Raising a lower bound with many small moment matrices: 6 electrons in 6 orbitals of BeN⁺ at 1.27 Å

BeN⁺, with its nuclei 1.27 Å apart along z. We keep 6 electrons in 6 localized ROHF/cc-pVTZ orbitals of the triplet, and freeze the other 4. Filled in the mean field: 1 = sp(N), 2 = σ(Be–N). Half filled: 3 = πx(Be–N), 4 = πy(Be–N). Empty: 5 = σ*(Be–N), 6 = sp(Be).

Let a_p and b_p remove an up and a down electron from orbital p, and E_pq = a_p†a_q + b_p†b_q. Then H = Σ h_pq E_pq + ½ Σ (pq|rs) (E_pq E_rs − δ_qr E_ps) is defined by these rounded integrals, with h_pq = h_qp and (pq|rs) = (qp|rs) = (rs|pq). Any others are set to zero. That can drop small repulsion integrals, apart from their mean field, which we add to h. With that and the rounding, this H is only a model of the active space. Energies are in millihartree.
h11 = −3715, h22 = −4319, h33 = −3595, h44 = −3595, h55 = −2189, h66 = −1832, h12 = −37, h15 = −6, h16 = −170, h25 = 537, h26 = 153, h56 = −227
(11|11) = 730, (11|22) = 586, (11|33) = 575, (11|44) = 575, (11|55) = 388, (11|66) = 230, (22|22) = 759, (22|33) = 631, (22|44) = 631, (22|55) = 468, (22|66) = 288, (33|33) = 618, (33|44) = 560, (33|55) = 418, (33|66) = 262, (44|44) = 618, (44|55) = 418, (44|66) = 262, (55|55) = 355, (55|66) = 284, (66|66) = 424
(12|12) = 75, (13|13) = 42, (14|14) = 42, (15|15) = 13, (16|16) = 6, (23|23) = 114, (24|24) = 114, (25|25) = 74, (26|26) = 6, (34|34) = 29, (35|35) = 27, (36|36) = 5, (45|45) = 27, (46|46) = 5, (56|56) = 21
(11|12) = 61, (11|15) = 5, (11|16) = 47, (11|25) = −105, (11|26) = −23, (11|56) = 31, (22|12) = −72, (22|15) = 3, (22|16) = 36, (22|25) = −133, (22|26) = −46, (22|56) = 42, (33|15) = −5, (33|16) = 31, (33|25) = −104, (33|26) = −29, (33|56) = 35, (44|15) = −5, (44|16) = 31, (44|25) = −104, (44|26) = −29, (44|56) = 35, (55|12) = −34, (55|15) = −5, (55|16) = 12, (55|25) = −50, (55|26) = −17, (55|56) = 20, (66|12) = −36, (66|15) = −20, (66|16) = −10, (66|25) = 11, (66|56) = −34
(12|15) = −2, (12|16) = 4, (12|25) = 4, (12|26) = 11, (12|56) = −4, (13|23) = 25, (13|35) = −9, (14|24) = 25, (14|45) = −9, (15|16) = 3, (15|25) = −15, (15|26) = −4, (16|25) = −15, (16|26) = −4, (16|56) = 3, (23|35) = −13, (24|45) = −13, (25|26) = 16, (25|56) = −10, (26|56) = −2, (35|36) = 6, (45|46) = 6

E₀ is the lowest energy of this finite-basis H for 6 electrons with total spin 1. ⟨H⟩ is linear in the moments γ_pq = ⟨E_pq⟩ and Γ(pq|rs) = ⟨E_pq E_rs⟩ − δ_qr γ_ps, the spin-free one- and two-electron reduced density matrices (RDMs). As H is real, we can take the state to be real, with γ_pq = γ_qp and Γ(pq|rs) = Γ(rs|pq) = Γ(qp|sr). Minimizing ⟨H⟩ over all values of the moments that meet a chosen set of necessary conditions is a semidefinite program, and gives a lower bound (the variational 2-RDM method, or bootstrap).

Our operators are the excitations E_pq, the triplet excitations M_pq = √6 b_p†a_q, the singlet pairs S_pq = b_q a_p + b_p a_q, the triplet pairs T_pq = √6 a_q a_p, the hole pairs S† and T†, and c_p = √2 a_p and c†. The square roots only clear fractions. Averaging a state over all directions of its spin leaves γ and Γ unchanged, so we always do so, for trial states too. Then γ and Γ determine the averages of our operators' products, through ⟨a_p†a_q⟩ = γ_pq/2, ⟨a_p†b_r†b_s a_q⟩ = [2Γ(pq|rs) + Γ(ps|rq)]/6 and ⟨a_p†a_r†a_s a_q⟩ = [Γ(pq|rs) − Γ(ps|rq)]/6, and the same with a and b exchanged.

The N-representability conditions that we impose are:
- Sum rules, two for the number of electrons and one for the total spin: Σ γ_pp = 6, Σ_r Γ(pq|rr) = 5γ_pq and Σ Γ(pq|qp) = −10.
- The square O†O has ⟨O†O⟩ ≥ 0 for every real combination O of the operators in a chosen basis, so that their moment matrix ⟨A†B⟩ is positive semidefinite. It has a block for each type of operator, and the constant 1 counts as type E. Complete blocks give the P (S, T), Q (S†, T†) and G (E, M) conditions.

For a cubic operator O, the three-body terms cancel in the anticommutator {O†, O} = O†O + OO†, which we take as its square. So ⟨{O†, O}⟩ ≥ 0 is one more condition on the same moments (Erdahl). Cubic operators in the basis get blocks of their own, with entries ⟨{A†, B}⟩. The blocks Ec and Ma hold the products E_pq c_r (spin 1/2) and M_pq a_r (spin 3/2), and if complete they give the T2 condition. Sc and Ta hold S_pq c_r (spin 1/2) and T_pq a_r (spin 3/2), and give T1. Not all are independent, as S_pq c_r + S_qr c_p + S_rp c_q = 0.

This H is small enough to diagonalize, so we do that first. To make a trial state, we take the main kets of the exact lowest state, and optimize and round their amplitudes. This trial state, which we don't normalize, gives an upper bound. In its kets, pq creates the singlet pair a_p†b_q† + a_q†b_p†, pp creates a_p†b_p†, and a lone p creates a_p†.
ψ = 1000|11 22 3 4⟩ − 30|11 55 3 4⟩ − 13|11 35 2 4⟩ − 12|13 22 4 5⟩ − 12|16 22 3 4⟩ + 10|11 24 3 5⟩ − 10|12 55 3 4⟩ + 10|22 45 1 3⟩ − 10|22 55 3 4⟩ − 9|11 56 3 4⟩ − 8|22 66 3 4⟩ + 7|16 25 3 4⟩ + 5|11 26 3 4⟩ − 5|12 66 3 4⟩ − 5|22 56 3 4⟩ + 4|11 23 4 5⟩ − 4|11 66 3 4⟩ − 4|12 56 3 4⟩
Its energy is U ≈ −14536.537, and its correlation energy, counted from its first ket, is 4.5. The orbitals hold 2.00, 2.00, 1.00, 1.00, 0.00 and 0.00 electrons. By the gap we mean U minus the lower bound, and by a gain or loss a rise or fall of the lower bound. We also use E₀ to judge our progress and decide when to stop.

We start with every linear and quadratic operator in the basis. The bound is then −14538.206.

Small matrices are cheaper than large ones, so instead of enlarging that basis we now choose small sets of operators of one type, and require each set's own moment matrix to be positive semidefinite. Sets may overlap. A step can start a new set, extend one, or merge two, and its cost is the number of new entries below the diagonal. At each step we look for moves that would rule out the current minimizer, and shortlist them by cheap estimates that use ψ. We try each candidate by solving again, and keep the one that gains most for its cost. Those that we show or work through are picked afterwards: the best of each sort of move, and a random sample of the others. Choices are made before rounding, and ties or very near ties are broken arbitrarily. Gains, losses and computed bounds follow from the rounded gaps, so a very small gain or loss shows as zero. Moments, matrix entries, weights and other diagnostics are each rounded from unrounded values, so they can disagree in the last digits, or show as zero when small. Numbers are computed in floating point unless they are called proved. Proved bounds are rounded outwards, and the windows between them come from the printed numbers, as do percentages. By the minimizer we mean the optimal moments, taken near their analytic centre if they aren't unique.

Steps 1 to 9, showing only what we keep:
step | gap | choice | cost | gain
1 | 1.669 | start {S13c5, S23c5} | 1 | 0.069
2 | 1.600 | start {S14c5, S24c5} | 1 | 0.108
3 | 1.492 | add S36c2 to {S13c5, S23c5} | 2 | 0.103
4 | 1.389 | add S46c2 to {S14c5, S24c5} | 2 | 0.116
5 | 1.273 | start {M12a5, M22a5, M32a3, M42a4} | 6 | 0.102
6 | 1.171 | start {S15c2, S22c5} | 1 | 0.046
7 | 1.125 | add S11c5 to {S15c2, S22c5} | 2 | 0.044
8 | 1.081 | add M22a6 to {M12a5, M22a5, M32a3, M42a4} | 4 | 0.070
9 | 1.011 | add S22c3 to {S13c5, S23c5, S36c2} | 3 | 0.035

The dual solution is a certificate: it writes ⟨H⟩ as the bound plus nonnegative terms, such as weighted squares. A term's slack is its value in ψ, so the slacks add up to the gap and show where the bound, or ψ, falls short. In a tight certificate, an operator's square can therefore have a large weight only if the operator nearly annihilates ψ. A certificate's split into squares isn't unique, so squares that we quote in different places can come from different splits.

Step 10. The gap is 0.976. We try 22 candidates, and show 7.
Terms with most slack, taking at most one from each block: the square of M12a5 + 0.93 M22a5 + 0.47 M22a6 + 0.03 M42a4 + … with weight 44 has 0.13; the square of E25 + 0.58 E22 + 0.57 E55 − 1.28 + … with weight 224 has 0.10.
The minimizer has γ66 = 0.0031 (0.0012 in ψ) and γ26 = 0.028 (0.010 in ψ; coefficient 306 in ⟨H⟩, counting every term with this moment). For A = S26c5 and B = S66c5,
⟨{A†, A}⟩ = 4 − 2γ22 − 2γ55 − 2γ66 + Γ(22|55) + 2Γ(22|66) + 2Γ(26|62) + Γ(55|66) = 0.00106
⟨{A†, B}⟩ = −4γ26 + 2Γ(26|55) + 4Γ(26|66) = −0.113, ⟨{B†, B}⟩ = 8 − 4γ55 − 8γ66 + 4Γ(55|66) + 4Γ(66|66) = 7.96
So O = A + 0.014B has ⟨{O†, O}⟩ = −0.00054, against 0.0013 in ψ.
candidate | a violated O | ⟨{O†, O}⟩ | in ψ | cost | gain
add S22c4 to {S14c5, S24c5, S46c2} | S24c5 − 0.6 S46c2 − 0.4 S14c5 − 0.02 S22c4 | −0.0013 | 0.0022 | 3 | 0.038
add S35c6 to {S13c5, S22c3, S23c5, S36c2} | S23c5 − S36c2 − 0.6 S13c5 − 0.04 S35c6 | −0.0015 | 0.0044 | 4 | 0.043
add S36c5 to {S13c5, S22c3, S23c5, S36c2} | S23c5 − 0.5 S13c5 + 0.04 S36c5 | −0.0020 | 0.0038 | 4 | 0.042
start {M21a5, M55a6} | M55a6 + 0.2 M21a5 | −0.00044 | 0.0028 | 1 | 0.005
start {S13c5, S23c5, S23c6, S36c5} | S23c5 − 0.7 S13c5 + 0.5 S23c6 + 0.05 S36c5 | −0.0038 | 0.0040 | 6 | 0.013
start {S26c5, S66c5} | S26c5 + 0.014 S66c5 | −0.00054 | 0.0013 | 1 | 0.006
start {S33c5, S33c6} | S33c6 − 0.4 S33c5 | −0.0012 | 0 | 1 | 0.000
We add S22c4 to {S14c5, S24c5, S46c2}.

Step 11. The gap is 0.938. We try 22 candidates, and show 5.
candidate | a violated O | ⟨{O†, O}⟩ | in ψ | cost | gain
add S55c6 to {S11c5, S15c2, S22c5} | S15c2 − S22c5 + 0.4 S11c5 + 0.01 S55c6 | −0.0010 | 0.0010 | 3 | 0.020
add S35c6 to {S13c5, S22c3, S23c5, S36c2} | S23c5 − 0.9 S36c2 − 0.6 S13c5 − 0.03 S35c6 | −0.0014 | 0.0032 | 4 | 0.034
start {E41c2, E42c5, E45c2, E45c5} | E42c5 − E45c2 + 0.05 E41c2 − 0.05 E45c5 | −0.0043 | 0.0049 | 6 | 0.003
start {S13c5, S23c5, S36c5} | S23c5 − 0.5 S13c5 + 0.04 S36c5 | −0.0018 | 0.0038 | 3 | 0.002
start {T15a6, T25a6} | T25a6 + 0.1 T15a6 | −0.00052 | 0.00090 | 1 | 0.010
We start {T15a6, T25a6}.

Step 12. The gap is 0.928. We try 23 candidates, and show 5.
Slack in each block or other part of the certificate, leaving out any that rounds to zero: E 0.29, M 0.15, S 0.02, S† 0.14, Ma 0.12, Sc 0.18, Ta 0.03.
candidate | a violated O | ⟨{O†, O}⟩ | in ψ | cost | gain
add M12a6 to {M12a5, M22a5, M22a6, M32a3, M42a4} | M22a5 + 0.9 M12a5 + 0.5 M12a6 + 0.03 M32a3 + 0.03 M42a4 | −0.0014 | 0.0029 | 5 | 0.034
add S35c6 to {S13c5, S22c3, S23c5, S36c2} | S23c5 − 0.9 S36c2 − 0.6 S13c5 − 0.03 S35c6 | −0.0013 | 0.0032 | 4 | 0.031
add S45c6 to {S14c5, S22c4, S24c5, S46c2} | S24c5 − 0.9 S46c2 − 0.6 S14c5 − 0.03 S45c6 | −0.0013 | 0.0033 | 4 | 0.031
start {M21a5, M55a6} | M55a6 + 0.2 M21a5 | −0.00057 | 0.0028 | 1 | 0.008
start {S13c5, S23c5, S36c5} | S23c5 − 0.5 S13c5 + 0.04 S36c5 | −0.0016 | 0.0038 | 3 | 0.001
We start {M21a5, M55a6}.

Step 13. The gap is 0.920. We try 22 candidates, and show 5.
The minimizer has Γ(12|44) = 0.0024 (0.0010 in ψ; coefficient 0 in ⟨H⟩) and γ26 = 0.024 (0.010 in ψ; coefficient 306 in ⟨H⟩). For A = S24c5, B = S14c5, C = S46c5 and D = S22c4,
⟨{A†, A}⟩ = 4 − 2γ22 − 2γ44 − 2γ55 + 2Γ(22|44) + Γ(22|55) + 2Γ(24|42) + Γ(44|55) = 0.00126
⟨{A†, B}⟩ = −2γ12 + 2Γ(12|44) + Γ(12|55) + 2Γ(14|42) = 0.0011, ⟨{B†, B}⟩ = 4 − 2γ11 − 2γ44 − 2γ55 + 2Γ(11|44) + Γ(11|55) + 2Γ(14|41) + Γ(44|55) = 0.0064
⟨{A†, C}⟩ = −2γ26 + 2Γ(24|46) + 2Γ(26|44) + Γ(26|55) = −0.039, ⟨{B†, C}⟩ = −2γ16 + 2Γ(14|46) + 2Γ(16|44) + Γ(16|55) = 0.062, ⟨{C†, C}⟩ = 4 − 2γ44 − 2γ55 − 2γ66 + Γ(44|55) + 2Γ(44|66) + 2Γ(46|64) + Γ(55|66) = 1.99
⟨{A†, D}⟩ = 2γ25 − 2Γ(22|25) + 2Γ(24|45) = 0.046, ⟨{B†, D}⟩ = −2Γ(12|52) = 0.00, ⟨{C†, D}⟩ = −2Γ(25|26) = 0.05, ⟨{D†, D}⟩ = 8 − 8γ22 − 4γ44 + 4Γ(22|22) + 4Γ(22|44) = 4.00
So O = A − 0.4B + 0.03C − 0.01D has ⟨{O†, O}⟩ = −0.0012, against 0.0025 in ψ.
candidate | a violated O | ⟨{O†, O}⟩ | in ψ | cost | gain
add S55c6 to {S11c5, S15c2, S22c5} | S15c2 − S22c5 + 0.4 S11c5 + 0.01 S55c6 | −0.0010 | 0.0010 | 3 | 0.023
add S13c6 to {S13c5, S22c3, S23c5, S36c2} | S23c5 − 0.6 S36c2 − 0.3 S13c5 − 0.3 S13c6 − 0.01 S22c3 | −0.00052 | 0.0015 | 4 | 0.013
add S45c6 to {S14c5, S22c4, S24c5, S46c2} | S24c5 − 0.7 S46c2 − 0.5 S14c5 − 0.03 S45c6 − 0.01 S22c4 | −0.0011 | 0.0025 | 4 | 0.025
add S46c5 to {S14c5, S22c4, S24c5, S46c2} | S24c5 − 0.4 S14c5 + 0.03 S46c5 − 0.01 S22c4 | −0.0012 | 0.0025 | 4 | 0.020
start {S26c5, S66c5} | S26c5 + 0.01 S66c5 | −0.00023 | 0.00083 | 1 | 0.002
We add S55c6 to {S11c5, S15c2, S22c5}.

Step 14. The gap is 0.897. We try 21 candidates, and show 7.
candidate | a violated O | ⟨{O†, O}⟩ | in ψ | cost | gain
add M12a6 to {M12a5, M22a5, M22a6, M32a3, M42a4} | M22a5 + 0.8 M12a5 + 0.5 M12a6 + 0.03 M32a3 + 0.03 M42a4 | −0.0016 | 0.0029 | 5 | 0.035
add S13c2 to {S13c5, S22c3, S23c5, S36c2} | S23c5 − 0.4 S36c2 − 0.3 S13c5 + 0.02 S13c2 − 0.01 S22c3 | −0.00092 | 0.0017 | 4 | 0.015
add S13c6 to {S13c5, S22c3, S23c5, S36c2} | S23c5 − 0.6 S36c2 − 0.4 S13c5 − 0.3 S13c6 − 0.01 S22c3 | −0.00068 | 0.0015 | 4 | 0.015
add S14c2 to {S14c5, S22c4, S24c5, S46c2} | S24c5 − 0.4 S46c2 − 0.3 S14c5 + 0.02 S14c2 − 0.01 S22c4 | −0.00092 | 0.0018 | 4 | 0.015
start {E31c2, E32c2, E32c5, E35c2} | E32c5 − 0.9 E35c2 + 0.05 E31c2 + 0.05 E32c2 | −0.0031 | 0.0045 | 6 | 0.000
start {S13c5, S23c5, S36c5} | S23c5 − 0.5 S13c5 + 0.04 S36c5 | −0.0014 | 0.0038 | 3 | 0.001
start {S26c5, S66c5} | S26c5 + 0.01 S66c5 | −0.00036 | 0.00083 | 1 | 0.004
We add M12a6 to {M12a5, M22a5, M22a6, M32a3, M42a4}.

Step 15. The gap is 0.862. We try 22 candidates, and show 4.
For A = S12c5 and B = S11c6,
⟨{A†, A}⟩ = 4 − 2γ11 − 2γ22 − 2γ55 + 2Γ(11|22) + Γ(11|55) + 2Γ(12|21) + Γ(22|55) = 0.0002
⟨{A†, B}⟩ = 2Γ(12|65) = 0.0026, ⟨{B†, B}⟩ = 8 − 8γ11 − 4γ66 + 4Γ(11|11) + 4Γ(11|66) = 0.0046
So O = A − 0.5B has ⟨{O†, O}⟩ = −0.0013, against 0.0015 in ψ.
candidate | a violated O | ⟨{O†, O}⟩ | in ψ | cost | gain
add M25a6 to {M12a5, M12a6, M22a5, M22a6, M32a3, M42a4} | M22a5 + 0.5 M12a5 + 0.2 M12a6 + 0.02 M32a3 + 0.02 M42a4 − 0.013 M25a6 | −0.00070 | 0.0018 | 6 | 0.036
add S13c2 to {S13c5, S22c3, S23c5, S36c2} | S23c5 − 0.4 S13c5 − 0.4 S36c2 + 0.02 S13c2 − 0.01 S22c3 | −0.00072 | 0.0017 | 4 | 0.011
add S11c6 to {S11c5, S15c2, S22c5, S55c6} | S11c5 + 0.9 S11c6 − 0.9 S22c5 + 0.02 S55c6 | −0.0040 | 0.011 | 4 | 0.028
start {S11c6, S12c5} | S12c5 − 0.5 S11c6 | −0.0013 | 0.0015 | 1 | 0.008
We start {S11c6, S12c5}.

Step 16. The gap is 0.854. We try 22 candidates, and show 7.
The minimizer has Γ(12|33) = 0.0026 (0.0010 in ψ; coefficient 0 in ⟨H⟩) and γ26 = 0.027 (0.010 in ψ; coefficient 306 in ⟨H⟩). For A = S23c5, B = S13c5, C = S36c5 and D = S13c2,
⟨{A†, A}⟩ = 4 − 2γ22 − 2γ33 − 2γ55 + 2Γ(22|33) + Γ(22|55) + 2Γ(23|32) + Γ(33|55) = 0.0014
⟨{A†, B}⟩ = −2γ12 + 2Γ(12|33) + Γ(12|55) + 2Γ(13|32) = 0.0013, ⟨{B†, B}⟩ = 4 − 2γ11 − 2γ33 − 2γ55 + 2Γ(11|33) + Γ(11|55) + 2Γ(13|31) + Γ(33|55) = 0.0060
⟨{A†, C}⟩ = −2γ26 + 2Γ(23|36) + 2Γ(26|33) + Γ(26|55) = −0.038, ⟨{B†, C}⟩ = −2γ16 + 2Γ(13|36) + 2Γ(16|33) + Γ(16|55) = 0.061, ⟨{C†, C}⟩ = 4 − 2γ33 − 2γ55 − 2γ66 + Γ(33|55) + 2Γ(33|66) + 2Γ(36|63) + Γ(55|66) = 1.99
⟨{A†, D}⟩ = γ15 + Γ(12|25) − Γ(13|35) − Γ(15|33) = −0.035, ⟨{B†, D}⟩ = −2γ25 + Γ(11|25) + Γ(25|33) = 0.006, ⟨{C†, D}⟩ = Γ(16|25) = 0.04, ⟨{D†, D}⟩ = 4 − 2γ11 − 2γ22 − 2γ33 + Γ(11|22) + 2Γ(11|33) + 2Γ(13|31) + Γ(22|33) = 2.00
So O = A − 0.5B + 0.03C + 0.02D has ⟨{O†, O}⟩ = −0.0014, against 0.0026 in ψ.
candidate | a violated O | ⟨{O†, O}⟩ | in ψ | cost | gain
add M25a6 to {M12a5, M12a6, M22a5, M22a6, M32a3, M42a4} | M22a5 + 0.5 M12a5 + 0.3 M12a6 + 0.02 M32a3 + 0.02 M42a4 − 0.014 M25a6 | −0.00072 | 0.0018 | 6 | 0.038
add S12c3 to {S13c5, S22c3, S23c5, S36c2} | S23c5 − 0.4 S36c2 − 0.3 S13c5 − 0.013 S22c3 − 0.01 S12c3 | −0.00027 | 0.0015 | 4 | 0.007
add S16c3 to {S13c5, S22c3, S23c5, S36c2} | S23c5 − 0.6 S36c2 − 0.4 S13c5 + 0.23 S16c3 − 0.01 S22c3 | −0.00031 | 0.0016 | 4 | 0.005
add S12c4 to {S14c5, S22c4, S24c5, S46c2} | S24c5 − 0.4 S46c2 − 0.3 S14c5 − 0.013 S22c4 − 0.01 S12c4 | −0.00027 | 0.0016 | 4 | 0.007
start {E31c2, E32c2, E32c5, E35c2} | E35c2 − 0.9 E32c5 − 0.05 E31c2 − 0.05 E32c2 | −0.0023 | 0.0044 | 6 | 0.000
start {E41c2, E42c2, E42c5, E45c2} | E45c2 − 0.9 E42c5 − 0.05 E41c2 − 0.05 E42c2 | −0.0023 | 0.0047 | 6 | 0.000
start {S13c2, S13c5, S23c5, S36c5} | S23c5 − 0.5 S13c5 + 0.03 S36c5 + 0.02 S13c2 | −0.0014 | 0.0026 | 6 | 0.003
We add M25a6 to {M12a5, M12a6, M22a5, M22a6, M32a3, M42a4}.

Step 17. The gap is 0.816. We try 20 candidates, and show 6.
The minimizer has Γ(13|35) = 0.035 (0.024 in ψ; coefficient −18 in ⟨H⟩) and Γ(35|53) = −0.0020 (−0.0014 in ψ; coefficient 27 in ⟨H⟩). For A = E32c5, B = E35c2, C = E31c2 and D = E35c5,
⟨{A†, A}⟩ = 2γ33 + Γ(22|55) + 2Γ(23|32) − Γ(33|55) = 0.0011
⟨{A†, B}⟩ = −γ33 − Γ(23|32) + Γ(25|52) − Γ(35|53) = −0.0007, ⟨{B†, B}⟩ = 2γ33 − Γ(22|33) + Γ(22|55) + 2Γ(35|53) = 0.0034
⟨{A†, C}⟩ = Γ(12|25) − Γ(13|35) = −0.037, ⟨{B†, C}⟩ = 2Γ(13|35) + Γ(15|22) = 0.072, ⟨{C†, C}⟩ = 2γ33 + Γ(11|22) + 2Γ(13|31) − Γ(22|33) = 1.99
⟨{A†, D}⟩ = Γ(23|35) + Γ(25|55) = 0.022, ⟨{B†, D}⟩ = −Γ(23|35) − Γ(25|33) + Γ(25|55) = −0.030, ⟨{C†, D}⟩ = Γ(15|25) = 0.02, ⟨{D†, D}⟩ = γ33 − Γ(33|55) + Γ(55|55) = 1.00
So O = A − B + 0.05C − 0.05D has ⟨{O†, O}⟩ = −0.0028, against 0.0046 in ψ.
candidate | a violated O | ⟨{O†, O}⟩ | in ψ | cost | gain
add S16c3 to {S13c5, S22c3, S23c5, S36c2} | S23c5 − 0.6 S36c2 − 0.4 S13c5 + 0.3 S16c3 − 0.01 S22c3 | −0.00039 | 0.0016 | 4 | 0.005
add S11c4 to {S14c5, S22c4, S24c5, S46c2} | S24c5 − 0.6 S46c2 − 0.5 S14c5 + 0.01 S11c4 − 0.01 S22c4 | −0.00026 | 0.0018 | 4 | 0.008
add S16c4 to {S14c5, S22c4, S24c5, S46c2} | S24c5 − 0.6 S46c2 − 0.4 S14c5 + 0.3 S16c4 − 0.01 S22c4 | −0.00039 | 0.0017 | 4 | 0.005
add S11c6 to {S11c5, S15c2, S22c5, S55c6} | S22c5 − 0.7 S15c2 − 0.5 S11c5 − 0.5 S11c6 − 0.02 S55c6 | −0.0012 | 0.0022 | 4 | 0.019
add S22c6 to {S11c6, S12c5} | S12c5 − 0.3 S11c6 − 0.2 S22c6 | −0.00027 | 0.0014 | 2 | 0.005
start {E31c2, E32c5, E35c2, E35c5} | E32c5 − E35c2 + 0.05 E31c2 − 0.05 E35c5 | −0.0028 | 0.0046 | 6 | 0.000
We add S11c6 to {S11c5, S15c2, S22c5, S55c6}.

Step 18. The gap is 0.797. We try 20 candidates, and show 5.
candidate | a violated O | ⟨{O†, O}⟩ | in ψ | cost | gain
add S11c3 to {S13c5, S22c3, S23c5, S36c2} | S23c5 − 0.6 S36c2 − 0.5 S13c5 + 0.01 S11c3 − 0.01 S22c3 | −0.00023 | 0.0017 | 4 | 0.006
add S13c2 to {S13c5, S22c3, S23c5, S36c2} | S23c5 − 0.4 S36c2 − 0.3 S13c5 + 0.02 S13c2 − 0.01 S22c3 | −0.00076 | 0.0017 | 4 | 0.012
add S36c5 to {S13c5, S22c3, S23c5, S36c2} | S23c5 − 0.6 S13c5 − 0.5 S36c2 + 0.03 S36c5 | −0.00081 | 0.0027 | 4 | 0.007
add S46c5 to {S14c5, S22c4, S24c5, S46c2} | S24c5 − 0.6 S14c5 − 0.5 S46c2 + 0.03 S46c5 | −0.00081 | 0.0027 | 4 | 0.007
start {S11c6, S12c5, S22c6, S25c1} | S12c5 − 0.8 S25c1 − 0.4 S11c6 − 0.4 S22c6 | −0.0014 | 0.0033 | 6 | 0.006
We add S13c2 to {S13c5, S22c3, S23c5, S36c2}.

Step 19. The gap is 0.785. We try 24 candidates, and show 7.
The minimizer has Γ(12|44) = 0.0034 (0.0010 in ψ; coefficient 0 in ⟨H⟩) and Γ(46|64) = −0.0027 (−0.0006 in ψ; coefficient 5 in ⟨H⟩). For A = S24c5, B = S46c2, C = S14c5 and D = S14c2,
⟨{A†, A}⟩ = 4 − 2γ22 − 2γ44 − 2γ55 + 2Γ(22|44) + Γ(22|55) + 2Γ(24|42) + Γ(44|55) = 0.00115
⟨{A†, B}⟩ = γ56 + Γ(25|62) − Γ(44|56) − Γ(45|64) = 0.00050, ⟨{B†, B}⟩ = 4 − 2γ22 − 2γ44 − 2γ66 + Γ(22|44) + Γ(22|66) + 2Γ(44|66) + 2Γ(46|64) = 0.0025
⟨{A†, C}⟩ = −2γ12 + 2Γ(12|44) + Γ(12|55) + 2Γ(14|42) = 0.00126, ⟨{B†, C}⟩ = Γ(16|52) = −0.0023, ⟨{C†, C}⟩ = 4 − 2γ11 − 2γ44 − 2γ55 + 2Γ(11|44) + Γ(11|55) + 2Γ(14|41) + Γ(44|55) = 0.0064
⟨{A†, D}⟩ = γ15 + Γ(12|25) − Γ(14|45) − Γ(15|44) = −0.037, ⟨{B†, D}⟩ = −2γ16 + 2Γ(14|46) + Γ(16|22) + 2Γ(16|44) = 0.010, ⟨{C†, D}⟩ = −2γ25 + Γ(11|25) + Γ(25|44) = 0.008, ⟨{D†, D}⟩ = 4 − 2γ11 − 2γ22 − 2γ44 + Γ(11|22) + 2Γ(11|44) + 2Γ(14|41) + Γ(22|44) = 1.99
So O = A − 0.6B − 0.4C + 0.02D has ⟨{O†, O}⟩ = −0.00069, against 0.0026 in ψ.
candidate | a violated O | ⟨{O†, O}⟩ | in ψ | cost | gain
add S12c4 to {S14c5, S22c4, S24c5, S46c2} | S24c5 − 0.4 S46c2 − 0.3 S14c5 − 0.02 S12c4 − 0.01 S22c4 | −0.00039 | 0.0019 | 4 | 0.012
add S14c2 to {S14c5, S22c4, S24c5, S46c2} | S24c5 − 0.6 S46c2 − 0.4 S14c5 + 0.02 S14c2 | −0.00069 | 0.0026 | 4 | 0.016
add S45c6 to {S14c5, S22c4, S24c5, S46c2} | S24c5 − 0.8 S46c2 − 0.6 S14c5 − 0.03 S45c6 | −0.0013 | 0.0030 | 4 | 0.021
add S25c3 to {S13c2, S13c5, S22c3, S23c5, S36c2} | S23c5 − 0.7 S36c2 − 0.4 S13c5 + 0.4 S25c3 − 0.02 S22c3 | −0.00066 | 0.0019 | 5 | 0.012
add S35c2 to {S13c2, S13c5, S22c3, S23c5, S36c2} | S35c2 − 0.8 S23c5 + 0.4 S36c2 − 0.04 S13c2 + 0.03 S22c3 | −0.0014 | 0.0043 | 5 | 0.012
start {S14c2, S14c5, S24c5, S46c5} | S24c5 − 0.5 S14c5 + 0.04 S46c5 + 0.02 S14c2 | −0.0024 | 0.0037 | 6 | 0.005
start {S14c5, S24c5, S46c5} | S24c5 − 0.5 S14c5 + 0.04 S46c5 | −0.0017 | 0.0038 | 3 | 0.002
We add S45c6 to {S14c5, S22c4, S24c5, S46c2}.

Steps 20 to 25, showing only what we keep:
step | gap | choice | cost | gain
20 | 0.764 | add S25c3 to {S13c2, S13c5, S22c3, S23c5, S36c2} | 5 | 0.011
21 | 0.753 | start {M51a3, M53a5} | 1 | 0.005
22 | 0.748 | add S25c4 to {S14c5, S22c4, S24c5, S45c6, S46c2} | 5 | 0.016
23 | 0.732 | add S14c2 to {S14c5, S22c4, S24c5, S25c4, S45c6, S46c2} | 6 | 0.034
24 | 0.698 | start {M14a5, M54a5} | 1 | 0.006
25 | 0.692 | add S35c6 to {S13c2, S13c5, S22c3, S23c5, S25c3, S36c2} | 6 | 0.015

We stop here to keep the program small. We end with 9 sets and 78 entries, for which the bound is −14537.214 and the gap is 0.677:
set | loss if removed
M21a5, M55a6 | 0.000
M12a5, M12a6, M22a5, M22a6, M25a6, M32a3, M42a4 | 0.296
M51a3, M53a5 | 0.005
M14a5, M54a5 | 0.005
S11c6, S12c5 | 0.000
S11c5, S11c6, S15c2, S22c5, S55c6 | 0.201
S14c2, S14c5, S22c4, S24c5, S25c4, S45c6, S46c2 | 0.281
S13c2, S13c5, S22c3, S23c5, S25c3, S35c6, S36c2 | 0.281
T15a6, T25a6 | 0.002
Merging all the sets of each type would take 269 entries and leave a gap of 0.669.

Completing every cubic block would leave a gap of 0.180.

The sum-of-squares certificate for the conditions that we chose, rounded to rational numbers and verified in exact arithmetic, proves E₀ ≥ −14537.215. These are some of its main squares:
weight | operator | slack
431 | E25 + 0.23 E66 + 0.19 E22 − 0.34 + … | 0.05
132 | M25 − 0.16 M26 + 0.15 M22 + 0.12 M15 + … | 0.03
71 | M22a5 + 0.75 M12a5 + 0.26 M22a6 + 0.19 M12a6 + … | 0.13
58 | S23c5 + 0.38 S25c3 − 0.34 S13c5 − 0.31 S36c2 + … | 0.05
58 | S24c5 + 0.38 S25c4 − 0.34 S14c5 − 0.31 S46c2 + … | 0.05
40 | S22c5 − 0.94 S15c2 − 0.34 S11c5 − 0.15 S11c6 + … | 0.04
Since S24c5 takes an electron from the nearly empty σ*(Be–N), and its adjoint puts an electron into the nearly full σ(Be–N), both nearly annihilate ψ, and its square averages to only 0.0021 there.
Since S22c5 takes an electron from the nearly empty σ*(Be–N), and its adjoint puts an electron into the nearly full σ(Be–N), both nearly annihilate ψ, and its square averages to only 0.0037 there.

With the trial state, we have proved −14537.215 ≤ E₀ ≤ −14536.537, a window of 0.678, or 15% of ψ's correlation energy. Our earlier diagonalization gave E₀ ≈ −14536.571, so the lower bound is off by 0.644 and the upper by 0.034.